Casimir bounds for Fe₁₄ as a polyhedron of 4 triangles and 10 quadrilaterals

All 14 sites are Fe³⁺ (s = 5/2). H = Σ J Sᵢ·Sⱼ over 26 bonds (model values, cm⁻¹):
J = 30 on 1–2, 1–4, 1–11, 2–3, 2–12, 3–4, 3–13, 4–5, 6–7, 7–8, 7–10, 8–9, 8–13, 9–10, 9–14, 10–11
J = 10 on 5–6, 5–11, 5–13, 6–11, 6–13, 11–12, 11–14, 12–13, 12–14, 13–14
Bound E₀, the lowest of its 7.8×10¹⁰ energies, by splitting H into solvable pieces.

Bounds, including those in the coupled state's steps, are rounded outwards (lower ones down, upper ones up). Gaps, the slack and its shares come from the printed numbers.

If H is a sum of pieces, E₀ is at least the sum of their lowest eigenvalues. S(A) sums the spins on the sites A, so S(A)² = Σ s(s+1) + 2Σ Sᵢ·Sⱼ. Two such spins of sizes a and b, coupled to c (written a ⊗ b → c), have S(A)·S(B) = [c(c+1) − a(a+1) − b(b+1)]/2. Images are under the 8 symmetries generated by (1 3)(8 10)(11 13), (1 10)(2 9)(3 8)(4 7)(5 6)(12 14) and (2 4)(5 12)(6 14)(7 9).

Minimizing each bond, E₀ ≥ −16×30×(5/2)×(5/2 + 1) − 10×10×(5/2)×(5/2 + 1) = −5075. That would need S₁₁·S(1,5,6,10,12,14) = −6×8.75 = −52.5, below its minimum −40.

A star is a site with some of its neighbours. A linear program shares the couplings among stars:
  10 S₁₁·S(1,5,10,12) ≥ −10×(5/2)×(10 + 1) = −275; likewise S₁₁·S(1,6,10,14), S₁₃·S(3,5,8,12) and S₁₃·S(3,6,8,14)
  5 S₁·S(2,4,11) ≥ −5×(5/2)×(15/2 + 1) = −106.25; likewise S₃·S(2,4,13), S₈·S(7,9,13) and S₁₀·S(7,9,11)
  25 S₂·S(1,3,12) ≥ −25×(5/2)×(15/2 + 1) = −531.25; likewise S₄·S(1,3,5), S₇·S(6,8,10) and S₉·S(8,10,14)
  5 S₅·S(4,6) ≥ −5×(5/2)×(5 + 1) = −75; likewise S₆·S(5,7), S₁₂·S(2,14) and S₁₄·S(9,12)
  5 S₁₁·S(1,10) ≥ −5×(5/2)×(5 + 1) = −75; likewise S₁₃·S(3,8)
Pairs in several pieces get their full J: 25 + 5 = 30 on 1–2, 2–12; 2×10 + 2×5 = 30 on 1–11; 2×5 = 10 on 5–6 (and pairs equivalent by symmetry). So E₀ ≥ −4×275 − 4×106.25 − 4×531.25 − 4×75 − 2×75 = −4100. No weights do better: ⟨Sᵢ·Sⱼ⟩ = −6.875 on 1–2; −7.5 on 1–11, 2–12, 5–6; −6.25 on 5–11 (and images) obeys all such inequalities at this energy. But it makes S(5,6,11)² = 26.25 + 2×(−7.5 − 2×6.25) = −13.75, below its minimum 0.75.

Adding triangles:
  5 S₁₁·S(1,5,6,10) ≥ −5×(5/2)×(10 + 1) = −137.5; likewise S₁₁·S(1,10,12,14), S₁₃·S(3,5,6,8) and S₁₃·S(3,8,12,14)
  30 S₂·S(1,3,12) ≥ −30×(5/2)×(15/2 + 1) = −637.5; likewise S₄·S(1,3,5), S₇·S(6,8,10) and S₉·S(8,10,14)
  2.5 S(5,6,11)² ≥ 2.5×(1/2)×(3/2) = 1.875; likewise S(5,6,13)², S(11,12,14)² and S(12,13,14)²
  20 S₁₁·S(1,10) ≥ −20×(5/2)×(5 + 1) = −300; likewise S₁₃·S(3,8)
Pairs in several pieces get their full J: 20 + 2×5 = 30 on 1–11; 2×5 = 10 on 5–6, 5–11 (and pairs equivalent by symmetry). Subtract the squares' s(s+1) terms, 30×8.75 = 262.5. So E₀ ≥ −4×137.5 − 4×637.5 + 4×1.875 − 2×300 − 262.5 = −3955. Bicliques such as S(11,13)·S(5,6,12,14) gain nothing.

S(A)², S(B)² and S(A)·S(B) commute, so mixed pieces are solvable too, bonded or not:
  4.6 S₁₁·S(1,5,6,10,12,14) + 0.4 S(1,5,6,10,12,14)² is least at 5/2 ⊗ 14 → 23/2: 4.6×(−37.5) + 0.4×210 = −88.5 [2 images]
  −0.2 S(5,6)·S(1,11,12,14) + 0.05 S(5,6)² + 0.1 S(1,11,12,14)² is least at 5 ⊗ 5 → 10: −0.2×25 + 0.05×30 + 0.1×30 = −0.5 [8 images]
  −3 S(5,6)·S(1,10,11) + 0.7 S(5,6)² + 2.05 S(1,10,11)² is least at 5 ⊗ 7/2 → 17/2: −3×17.5 + 0.7×30 + 2.05×15.75 = 0.7875 [4 images]
  8.4 S₁₁·S(1,5,6,10) + 1.1 S(1,5,6,10)² is least at 5/2 ⊗ 9 → 13/2: 8.4×(−25) + 1.1×90 = −111 [4 images]
  30 S₂·S(1,3,12) ≥ −30×(5/2)×(15/2 + 1) = −637.5; likewise S₄·S(1,3,5), S₇·S(6,8,10) and S₉·S(8,10,14)
  −13.4 S₁·S₁₀ ≥ −13.4×(5/2)×(5/2) = −83.75; likewise S₃·S₈
Pairs in several pieces get their full J: 2.2 + 0.8 + 0.2 − 0.2 − 3 = 0 on 1–5, 1–6; 2×4.1 + 2×2.2 + 0.8 − 13.4 = 0 on 1–10; 2×8.4 + 4.6 + 2×4.1 + 2×0.2 = 30 on 1–11; 2×2.2 + 2×1.4 + 2×0.8 + 4×0.2 + 4×0.1 = 10 on 5–6; 8.4 + 4.6 + 2×0.2 − 2×0.2 − 3 = 10 on 5–11; 2×0.8 − 8×0.2 = 0 on 5–12, 5–14 (and pairs equivalent by symmetry). Subtract the squares' s(s+1) terms, 56.6×8.75 = 495.25. So E₀ ≥ −2×88.5 − 8×0.5 + 4×0.7875 − 4×111 − 4×637.5 − 2×83.75 − 495.25 = −3834.6.

Any state's mean energy bounds E₀ from above. A collinear state with 2, 4, 7, 9, 11, 13 down frustrates 5–6, 12–14 and gives −16×187.5 − 8×62.5 + 2×62.5 = −3375. In a coupled state Sᵢ acts as gᵢS(A) (projection theorem), with g = 1 at first. Joining A to B adds the energy K times the product S(A)·S(B), where K = Σ J gᵢgⱼ over the bonds between them:
  Align S(1,3,12) to 15/2: g = 1/3.
  Align S(6,8,10) to 15/2: g = 1/3.
  Align S(11,13) to 5: g = 1/2.
  S(1,3,12) with S₂, 15/2 ⊗ 5/2 → 5: product (30 − 63.75 − 8.75)/2 = −21.25, K = 3×30×(1/3) = 30, energy −637.5; g scales by (63.75 − 21.25)/30 = 17/12 and −5/12.
  S(6,8,10) with S₇, 15/2 ⊗ 5/2 → 5: product (30 − 63.75 − 8.75)/2 = −21.25, K = 3×30×(1/3) = 30, energy −637.5; g scales by (63.75 − 21.25)/30 = 17/12 and −5/12.
  S(1,2,3,12) with S₅, 5 ⊗ 5/2 → 15/2: product (63.75 − 30 − 8.75)/2 = 12.5, K = 0, energy 0; g scales by (30 + 12.5)/63.75 = 2/3 and 1/3.
  S(1,2,3,5,12) with S₄, 15/2 ⊗ 5/2 → 5: product (30 − 63.75 − 8.75)/2 = −21.25, K = 2×30×(17/54) + 30×(1/3) = 260/9, energy −5525/9; g scales by (63.75 − 21.25)/30 = 17/12 and −5/12.
  S(6,7,8,10) with S₁₄, 5 ⊗ 5/2 → 15/2: product (63.75 − 30 − 8.75)/2 = 12.5, K = 0, energy 0; g scales by (30 + 12.5)/63.75 = 2/3 and 1/3.
  S(6,7,8,10,14) with S₉, 15/2 ⊗ 5/2 → 5: product (30 − 63.75 − 8.75)/2 = −21.25, K = 2×30×(17/54) + 30×(1/3) = 260/9, energy −5525/9; g scales by (63.75 − 21.25)/30 = 17/12 and −5/12.
  S(1…5,12) with S(6…10,14), 5 ⊗ 5 → 10: product (110 − 30 − 30)/2 = 25, K = 2×10×(289/648)×(17/36) < 4.2122, energy < 105.31; g scales by 1/2 and 1/2.
  S(1…10,12,14) with S(11,13), 10 ⊗ 5 → 5: product (30 − 110 − 30)/2 = −55, K = 4×30×(289/1296)×(1/2) + 4×10×(17/72)×(1/2) + 4×10×(289/1296)×(1/2) = 3655/162, energy < −1240.89.
So E₀ ≤ −2×637.5 − 2×5525/9 + 105.31 − 1240.89 < −3638.3, with S = 5.

method | certified E₀ | relative gap to −3710.1
26 bonds | ≥ −5075.0 | 37%
+ 190 stars | ≥ −4100.0 | 11%
+ 4 triangles | ≥ −3955.0 | 6.6%
+ 21 bicliques | ≥ −3955.0 | 6.6%
24 pieces as above | ≥ −3834.6 | 3.4%
best mixed pieces found on pairs, ≤ 6 connected sites, stars or bicliques (0.4 s) | ≥ −3831.0 | 3.3%
SDP, ⟨O†O⟩ ≥ 0 for O linear in the spins (22 moments, <0.1 s) | ≥ −4725.1 | 27%
SDP, O quadratic (683 moments, 0.8 s) | ≥ −3714.7 | 0.12%
collinear | ≤ −3375.0 | 9.0%
coupled | ≤ −3638.3 | 1.9%
matrix-product state (80 multiplets kept, S = 5, 4 s) | ≤ −3710.1 | 0

Uncertified ⟨Sᵢ·Sⱼ⟩, averaged over images, in the matrix-product state (coupled state in brackets): −6.81 (−6.89) on 1–2, −6.78 (−6.13) on 1–11, −7.28 (−7.08) on 2–12, 5.64 (5.27) on 5–6, −6.26 (−6.31) on 5–11. The last split's slack, −3710.1 + 3834.6 = 124.5, divides among its pieces by how far their means in that state (from unrounded correlations) exceed their minima:
piece | mean | minimum | share with images
30 S₂·S(1,3,12) | −627.1 | −637.5 | 33%
−3 S(5,6)·S(1,10,11) + 0.7 S(5,6)² + 2.05 S(1,10,11)² | 8.9 | 0.7875 | 26%
8.4 S₁₁·S(1,5,6,10) + 1.1 S(1,5,6,10)² | −104.1 | −111 | 22%
−13.4 S₁·S₁₀ | −76.1 | −83.75 | 12%
−0.2 S(5,6)·S(1,11,12,14) + 0.05 S(5,6)² + 0.1 S(1,11,12,14)² | 0.06 | −0.5 | 4%
4.6 S₁₁·S(1,5,6,10,12,14) + 0.4 S(1,5,6,10,12,14)² | −86.9 | −88.5 | 3%